The transverse-field Ising model on a ring of 15 with second-neighbour bonds, at Γ = 1

With Pauli matrices on 15 sites, H = C − Γ Σ Xᵢ and C = Σ J ZᵢZⱼ over 30 bonds:
J = 1 on the path 1–2–…–15, 1–3, 1–14, 1–15, 2–4, 2–15, 3–5, 4–6, 5–7, 6–8, 7–9, 8–10, 9–11, 10–12, 11–13, 12–14, 13–15
Bound the lowest energy E₀.

Bounds are rounded outwards (lower ones down, upper ones up), and the values g(b) are rounded down before they are summed. Errors come from the printed bounds.

C is least, −14, in 30 configurations, such as {1,2,5,6,9,10,13} down, which frustrates 1–2, 3–4, 5–6, 7–8, 9–10, 11–12, 12–14, 14–15. So −14 − 15×1 = −29 ≤ E₀ ≤ −15, the energy with every X = 1. Give each site half of its bonds' energy, of size at most ½Σ|J|. Xᵢ anticommutes with that, so E₀ ≥ −15×√(1² + 2²) ≥ −33.542. That ignores frustration. Sharing out only 0.25C, and bounding the rest by C's minimum, E₀ ≥ −0.75×14 − 15×√(1² + 0.5²) ≥ −27.271.

No off-diagonal element is positive, so E₀ ≥ min Hψ/ψ over configurations, for any ψ > 0 (Barta). Take ψ = r^(C/2) with r = 0.731. If flipping site i raises C by 2bᵢ, then Hψ/ψ = Σ g(bᵢ) with g(b) = −b/2 − 0.731ᵇ, which is at least −2.286 at b = 4, −1.535 at 2, −1 at 0, −0.872 at −2, −1.503 at −4. The worst configuration at each value of C:
C | configurations | down spins of the worst | Hψ/ψ
−14 | 30 | {1,2,5,6,9,10,13} | g(4) + 12g(2) + 2g(0) ≥ −22.706
−10 | 1386 | {1,4,5,8,9,12} | 2g(4) + 8g(2) + 3g(0) + 2g(−2) ≥ −21.596
−6 | 6500 | {1,2,5,6,9,10} | 10g(2) + 2g(0) + 2g(−2) + g(−4) ≥ −20.597
−2 | 9870 | {1,2,5,6,9} | g(4) + 7g(2) + 2g(0) + 3g(−2) + 2g(−4) ≥ −20.653
2 | 7920 | {1,4,5,8} | 2g(4) + 4g(2) + 2g(0) + 4g(−2) + 3g(−4) ≥ −20.709
6 | 4360 | {1,2,5,6} | 6g(2) + 2g(0) + 2g(−2) + 5g(−4) ≥ −20.469
10 | 1980 | {1,2,5} | g(4) + 3g(2) + 2g(0) + 3g(−2) + 6g(−4) ≥ −20.525
14 | 480 | {1,4} | 2g(4) + 2g(0) + 4g(−2) + 7g(−4) ≥ −20.581
18 | 210 | {1,2} | 2g(2) + 2g(0) + 2g(−2) + 9g(−4) ≥ −20.341
22 | 30 | {1} | g(4) + 4g(−2) + 10g(−4) ≥ −20.804
30 | 2 | {} | 15g(−4) ≥ −22.545
So Barta's bound is E₀ ≥ −22.706.

The eigenvector certifies −20.06473 ≤ E₀ ≤ −20.06472. It has mean X ≈ 0.72, and weight ≈ 0.21 on the 30 minima of C. Optimized Barta and Rayleigh bounds, with sizes counted after symmetry, and errors from that upper end relative to the 5.06472 that it gains below −15:
  log ψ ∝ C (1 parameter): −22.688 (52%) and −19.718 (6.8%)
  a weight per bond (2 parameters): −21.607 (30%) and −19.809 (5.0%)
  + ZᵢZⱼ at distance 2 (4 parameters, 0.1 s): −20.688 (12%) and −20.012 (1.0%)
  + all ZᵢZⱼ (7 parameters): −20.548 (9.5%) and −20.046 (0.37%)
  + any function of each bᵢ (9 parameters, 0.1 s): −20.375 (6.1%) and −20.054 (0.21%)
Minimizing ⟨H⟩ subject only to ⟨O†O⟩ ≥ 0 needs no enumeration. It gives −21.001 (18%; 22 moments) with O spanned by 1 and single Paulis, −21.001 (18%; 53 moments) with bond ZZ too and −20.246 (3.6%; 385 moments, 1 s) with all bond strings.

The two simple lower bounds at other fields, each retuned, with wC shared out among the sites and the rest bounded by C's minimum:
Γ | w | anticommutation ≥ | r | Barta ≥ | E₀ ≤
0.25 | 0.05 | −17.34 | 0.537 | −15.39 | −14.72
3 | 0.8 | −53.80 | 0.869 | −48.92 | −47.06
10 | 1 | −152.98 | 0.9536 | −151.40 | −150.70